Free energy of a spin-1 Heisenberg cluster of seven sites

Quantum spins a, b, c, d, e, f, g of size 1 have H = ΣJ S·S′ = −(a·d + a·e + c·f) + b·c + b·d + b·e + b·g. With ħ and Boltzmann's constant 1, bound F = −T ln Z at T = 2.

Bounds are rounded outwards (lower ones down, upper ones up), and the gaps between them come from the printed numbers.

There are 3⁷ = 2187 states. With X = S(S + 1) = 2, the means mₙ of Hⁿ over them are m₁ = 0, m₂ = ΣJ²XX′/3 = (3×2² + 4×2²)/3 = 28/3 and, with no triangles, m₃ = −ΣJ³XX′/6 = −(−3×2² + 4×2²)/6 = −2/3. Exact integer traces give the next ones as 2152/9, −310/9, 244424/27, −115262/81.

Adding angular momenta, −a·(d + e) ≥ −2, b·(c + d + e + g) ≥ −5 and −c·f ≥ −1, so H ≥ −8. Likewise −a·(d + e) ≤ 3, b·(c + d + e + g) ≤ 4 and −c·f ≤ 2, so H ≤ 9.

Z/2187 is the mean over the spectrum of φ(x) = exp(−(1/2)x), whose derivatives alternate in sign. A Gauss, Radau or Lobatto rule replaces the spectrum by a few weighted nodes with the same first K moments. It fixes none, one or both of those two ends as nodes, and the others are the roots of an orthogonal polynomial. By Hermite's remainder it overestimates Z if it has a node at −8, and otherwise underestimates it.
K = 2: Radau gives (7/55) φ(−8) + (48/55) φ(7/6) ≈ 6.949 + 0.487, so F ≥ −19.394.
   Radau gives (243/271) φ(−28/27) + (28/271) φ(9) ≈ 1.50601 + 0.00115, so F ≤ −16.201.
K = 3: Lobatto gives 0.077639 φ(−8) + 0.86875 φ(15/94) + 0.053609 φ(9) ≈ 4.239 + 0.802 + 0.001, so F ≥ −18.617.
   Gauss, from the roots of 42x² + 3x − 392, gives 0.494155 φ(−3.09097) + 0.50584 φ(3.0195) ≈ 2.3177 + 0.1118, so F ≤ −17.155.
K = 4: Radau, from the roots of 3408x² − 7962x − 22235, gives 0.03688 φ(−8) + 0.62932 φ(−1.6406) + 0.3338 φ(3.977) ≈ 2.014 + 1.429 + 0.046, so F ≥ −17.880.
   Radau, from the roots of 9111x² + 19113x − 65890, gives 0.34645 φ(−3.9354) + 0.6309 φ(1.838) + 0.02268 φ(9) ≈ 2.4786 + 0.2517 + 0.0003, so F ≤ −17.389.
K = 5: Lobatto, from the roots of 109293x² − 39741x − 747470, gives 0.02596 φ(−8) + 0.49678 φ(−2.4397) + 0.4641 φ(2.803) + 0.01319 φ(9) ≈ 1.417 + 1.682 + 0.114 + 0.0001, so F ≥ −17.716.
   Gauss, from the roots of 9573x³ + 702x² − 245201x − 170, gives 0.18084 φ(−5.097) + 0.6356 φ(−0.0006933) + 0.18354 φ(5.025) ≈ 2.313 + 0.636 + 0.015, so F ≤ −17.553.
K = 6: Radau, from the roots of x³ − 3.37077x² − 17.5675x + 22.4528, gives 0.01713 φ(−8) + 0.319281 φ(−3.49466) + 0.5532 φ(1.118) + 0.1104 φ(5.748) ≈ 0.9353 + 1.8324 + 0.3163 + 0.0062, so F ≥ −17.638.
   Radau, from the roots of x³ + 2.83354x² − 19.8235x − 19.9793, gives 0.11999 φ(−5.6974) + 0.57072 φ(−0.92543) + 0.3017 φ(3.789) + 0.007631 φ(9) ≈ 2.072 + 0.907 + 0.045 + 8×10⁻⁵, so F ≤ −17.593.

Twenty traces took 4 s. Gaps are relative to −T ln 2187 − F, which is 2.24 at the last row's midpoint, and K = 11 is skipped.
K | F ≥ | F ≤ | gap
6 | −17.638 | −17.593 | 2.0%
7 | −17.623 | −17.611 | 0.54%
8 | −17.6173 | −17.6148 | 0.11%
9 | −17.61639 | −17.61589 | 0.022%
10 | −17.616154 | −17.616062 | 0.0041%
12 | −17.6161106 | −17.6161080 | 0.00012%
13 | −17.61610963 | −17.61610926 | 1.7×10⁻⁵%
For the lower bound at K = 6, the bond-by-bond floor −11 gives −17.685, and the floor −7.89 from a certified diagonalization gives −17.636.

The susceptibility has χT = tr M²e^(−H/T)/Z, with M = ΣSᶻ. The same rules bound that trace, on the spectrum weighted by M², and it is divided by the opposite bound on Z. The mean of M² over all states is ΣX/3 = 14/3, that of M²H is (2/9)ΣJXX′ = 8/9, and higher powers of H give 1220/27, −148/27, 33260/27, −216964/243. With K = 12:
T | F ≥ | F ≤ | χT ≥ | χT ≤
8 | −62.106 | −62.105 | 4.577 | 4.578
4 | −31.920 | −31.919 | 4.564 | 4.565
2 | −17.617 | −17.616 | 4.869 | 4.871
1 | −11.576 | −11.574 | 6.22 | 6.24
1/2 | −9.39 | −9.33 | 7.48 | 8.87